Width of the second band of the optical lattice cos 2x

An atom on the infinite line has H = −d²/dx² + V with V = cos 2x, of period π, in recoil units. Bound the width of band 2, counting the lowest as 1.

Bounds are rounded outwards (lower ones down, upper ones up). Percentages, and bounds on the width for this V, come from the printed numbers.

V is even, so by Floquet theory gap n lies between the levels aₙ and bₙ that grow out of cos nx and sin nx. Band 2 runs from max(a₁, b₁) to min(a₂, b₂), and bounding all four as below shows that these are a₁ and b₂. Adding the amplitudes gives V ≥ v = −1.

a₁ is the lowest level among cos x, cos 3x, cos 5x, …, where
V cos x = 0.5 cos x + 0.5 cos 3x
V cos 3x = 0.5 cos x + 0.5 cos 5x
V cos 5x = 0.5 cos 3x + 0.5 cos 7x
Twice the mean of f(H − E)g, for f and g up to cos 5x, is the matrix

  [1.5 − E, 0.5, 0]
  [0.5, 9 − E, 0.5]
  [0, 0.5, 25 − E]

At E = 1.467 its pivots in Gaussian elimination (exact in sign) are 0.0330, −0.0428 and 29.4. As one is negative, min–max gives a₁ < 1.467. On the omitted waves H − E ≥ q² + v − E, where q ≥ 7 is the wave number. So the Schur complement is at least the matrix minus Σ uuᵀ/(q² + v − E), with u each wave's column of couplings. For the lower bound take E = 1.466:

omitted | u | denominator
cos 7x | (0, 0, 0.5) | 49 − 1 − 1.466 = 46.534

The entries that change are
(3, 3): 23.534 − 0.25/46.534 ≈ 23.5286

The pivots become 0.0340, 0.181 and 22.1. As none is negative, a₁ ≥ 1.466.

b₂ is the lowest level among sin 2x, sin 4x, sin 6x, …, where
V sin 2x = 0.5 sin 4x
V sin 4x = 0.5 sin 2x + 0.5 sin 6x
V sin 6x = 0.5 sin 4x + 0.5 sin 8x
Up to sin 6x the matrix is

  [4 − E, 0.5, 0]
  [0.5, 16 − E, 0.5]
  [0, 0.5, 36 − E]

At E = 3.98 its pivots are 0.0200, −0.480 and 32.5. As one is negative, b₂ < 3.98. For the lower bound take E = 3.979:

omitted | u | denominator
sin 8x | (0, 0, 0.5) | 64 − 1 − 3.979 = 59.021

The entries that change are
(3, 3): 32.021 − 0.25/59.021 ≈ 32.0168

The pivots become 0.0210, 0.116 and 29.9. As none is negative, b₂ ≥ 3.979.

So 2.512 ≤ b₂ − a₁ ≤ 2.514. With other numbers of waves in each sector:

waves | a₁ | b₂ | uncertainty/width | time
1 | [1.461, 1.501] | [3.977, 4.001] | 2.5% | 2 ms
2 | [1.466764, 1.466814] | [3.979188, 3.979203] | 0.0026% | 2 ms
3 | [1.46676684, 1.46676686] | [3.97918921, 3.97918922] | 1.2×10⁻⁶% | 2 ms

The width therefore lies in [2.51242235, 2.51242238], about 84% of the free value 4 − 1.

A band's Wannier function is centred on x = 0 if its two edges have the same parity, and on π/2 otherwise (Kohn, Zak). Certified with up to 24 waves, and rounded outwards:

band | bottom | top | centre
1 | a₀ ≥ −0.1218 | b₁ ≤ 0.4707 | π/2
2 | a₁ ≥ 1.4667 | b₂ ≤ 3.9792 | π/2
3 | a₂ ≥ 4.1009 | b₃ ≤ 9.0138 | π/2

Changing one amplitude:

amplitude of cos 2x | width of band 2
0.25 | [2.87, 2.88]
0.5 | [2.75, 2.76]
1 | [2.51, 2.52]
2 | [2.05, 2.06]